Moment hierarchy for the mixed-field Ising antiferromagnet on the pyrochlore lattice, g = 6, h = 1.2

Spins 1/2 with Pauli matrices X, Y, Z sit on the infinite pyrochlore lattice (corner-sharing tetrahedra). Its 3D cell has four sites (A1 to A4), and A2(0,0,−1) is A2 shifted by (0,0,−1) cells. Each cell's twelve bonds are equivalent, with J = 1: A1–A2, A1–A2(0,0,−1), A1–A3, A1–A3(1,0,0), A1–A4, A1–A4(0,1,0), A2–A3, A2–A3(1,0,1), A2–A4, A2–A4(0,1,1), A3–A4, A3–A4(−1,1,0).
H = Σ J ZᵢZⱼ − h Σ Xᵢ − g Σ Zᵢ counts each bond once, with g = 6 and h = 1.2. Bound the ground-state energy per site, e.

Bounds and proved ranges are rounded outwards (lower ends down, upper ends up). Gaps and percentages come from the printed numbers.

Let z be the mean of ⟨ZZ⟩ over the bonds, x that of ⟨X⟩ over the sites and m that of ⟨Z⟩ over the sites. Then e = 3z − 1.2 x − 6m. Squares give a first bound. Products are symmetrized, so that anticommuting strings cancel, and a string outside H is bounded by ±1.
Call A1 site 0 and A2, A3, A4, A2(0,0,−1), A3(1,0,0), A4(0,1,0) sites 1 to 6, with T₁ = Z₀Z₁+Z₀Z₂+Z₀Z₃+Z₀Z₄+Z₀Z₅+Z₀Z₆, T₂ = X₀ and T₃ = Z₀. For V = −0.81 − 0.15 T₁ + 0.42 T₂ + T₃,
  0 ≤ V² = 0.6561 + 0.243 T₁ − 0.6804 T₂ − 1.62 T₃ + 0.0225 T₁² − 0.126 T₁T₂ − 0.3 T₁T₃ + 0.1764 T₂² + 0.84 T₂T₃ + T₃².
On average T₁ = 6z, T₂ = x, T₃ = m, T₁² ≤ 24 + 12z, T₁T₂ = 0, T₁T₃ = 6m, T₂² = 1, T₂T₃ = 0 and T₃² = 1, so 1.728 z − 0.6804 x − 3.42 m ≥ −2.3725.
Multiplying by 125/72 gives e ≥ −4.11893 + R, with the remainder R = −0.01875 x − 0.0625 m. Since x ≤ 1 and m ≤ 1, R ≥ −0.08125. So e ≥ −4.2002.

Any state bounds e from above. These repeat a unit along the given cell vectors, perhaps with commuting or disjoint gates on top, so that interval arithmetic can evaluate them on the infinite lattice.
optimized unit | repeated by | e ≤
four unentangled spins | (1,0,0) (0,1,0) (0,0,1) | −3.6071
four spins with 12 commuting gates exp(−iθSᶻSᶻ), one a bond, in local axes | (1,0,0) (0,1,0) (0,0,1) | −3.6551
one 16-site cluster | (1,0,2) (1,0,0) (1,−2,0) | −3.6432
one 16-site cluster joined by four 4-site gates | (1,1,1) (1,−1,1) (1,−1,−1) | −3.6659

The matrix ⟨P†Q⟩ over any list of operators is positive semidefinite in every state. A ground state averaged over symmetries keeps its energy, so entries can be equated under translations and 48 point operations, and many vanish or coincide by spin symmetries and time reversal. Optimizing over the remaining entries, or moments, is a semidefinite program, whose dual certificate is verified in interval arithmetic. The list is centred on A1, with 1 included, and reach is the sum of an operator's sites' distances from the centre, in bonds. For example, with A1, A2, A3, A4 as sites 0 to 3, the matrix's real part includes
P \ Q | Z₀ | Z₁ | Z₂ | Z₃ | iY₀
Z₀ | 1 | z | z | z | x
Z₁ | z | 1 | z | z | 0
Z₂ | z | z | 1 | z | 0
Z₃ | z | z | z | 1 | 0
iY₀ | x | 0 | 0 | 0 | 1

rung | operators added (how many) | moments | e ≥ | relative gap to −3.6659 | uncertified z, x, m | seconds
1 | X, Y, Z to reach 1 (21); H's own bond strings to reach 1 (6) | 20 | −3.6891 | 0.63% | 0.42, 0.65, 0.69 | <0.1
2 | X, Y, Z to reach 2 (75); H's own bond strings to reach 5 (102) | 277 | −3.6842 | 0.50% | 0.43, 0.65, 0.70 | 0.7
3 | other Pauli strings on bonds to reach 2 (96) | 728 | −3.6681 | 0.060% | 0.46, 0.66, 0.71 | 2
4 | H's own bond strings to reach 6 (168); other Pauli strings on bonds to reach 3 (240) | 1693 | −3.6677 | 0.049% | 0.46, 0.66, 0.71 | 14

Starting from rung 3's −3.6681, each group of operators is either dropped or extended by one shell, and the extensions' gains were used to choose rung 4:
operators | e ≥ if dropped | next reach (how many) | moments | e ≥ if extended
X, Y, Z | −3.6742 | 3 (219) | 1109 | −3.6680
H's own bond strings | −3.6684 | 6 (168) | 899 | −3.6680
other Pauli strings on bonds | −3.6842 | 3 (240) | 1474 | −3.6677
Dropping other Pauli strings on bonds costs most, 0.0161 or 732% of that rung's gap. Of the extensions that were run, that of other Pauli strings on bonds gains most, 0.0004 or 18% of that rung's gap.

Rung 4 raises the −4.2002 worked out above to −3.6677, with a separate certificate that isn't printed. So −3.6677 ≤ e ≤ −3.6659. Diagonalizing 16 sites with periods (1,1,1) (1,−1,1) (1,−1,−1) gives an uncertified −3.6679, which the lower bound rules out for the infinite lattice. Minimizing and maximizing a mean under rung 3 and e ≤ −3.6659 bounds it too.
symmetry-averaged mean | rung 4, uncertified | best trial state | proved range
z | 0.462 | 0.469 | 0.418 to 0.501
x | 0.657 | 0.658 | 0.633 to 0.679
m | 0.711 | 0.714 | 0.686 to 0.734
ZZ on A1–A2(1,0,0) (2 steps) | 0.512 | not run | 0.477 to 0.546
ZZ on A1–A1(1,0,0) (2 steps) | 0.512 | not run | 0.472 to 0.549
ZZ on A1–A1(1,−1,0) (3 steps) | 0.503 | not run | 0.455 to 0.547
ZZ on A1–A2(1,−1,0) (3 steps) | 0.503 | not run | not run
ZZ on A1–A1(1,1,1) (4 steps) | 0.507 | not run | not run

At other values of h, rung 3 and a state with commuting gates, its repeating unit and angles chosen afresh for each row, give these bounds, beside the rung's uncertified means:
h | e ≥ | e ≤ | relative gap | z | x | m | ZZ on A1–A2(1,0,0)
0.45 | −3.2158 | −3.1983 | 0.55% | 0.56 | 0.54 | 0.77 | 0.61
0.7 | −3.3563 | −3.3399 | 0.49% | 0.52 | 0.59 | 0.75 | 0.58
0.95 | −3.5078 | −3.4930 | 0.42% | 0.49 | 0.62 | 0.73 | 0.54
1.45 | −3.8358 | −3.8243 | 0.30% | 0.43 | 0.68 | 0.69 | 0.48
1.7 | −4.0097 | −3.9996 | 0.25% | 0.41 | 0.71 | 0.67 | 0.46
2.2 | −4.3730 | −4.3653 | 0.18% | 0.36 | 0.74 | 0.64 | 0.41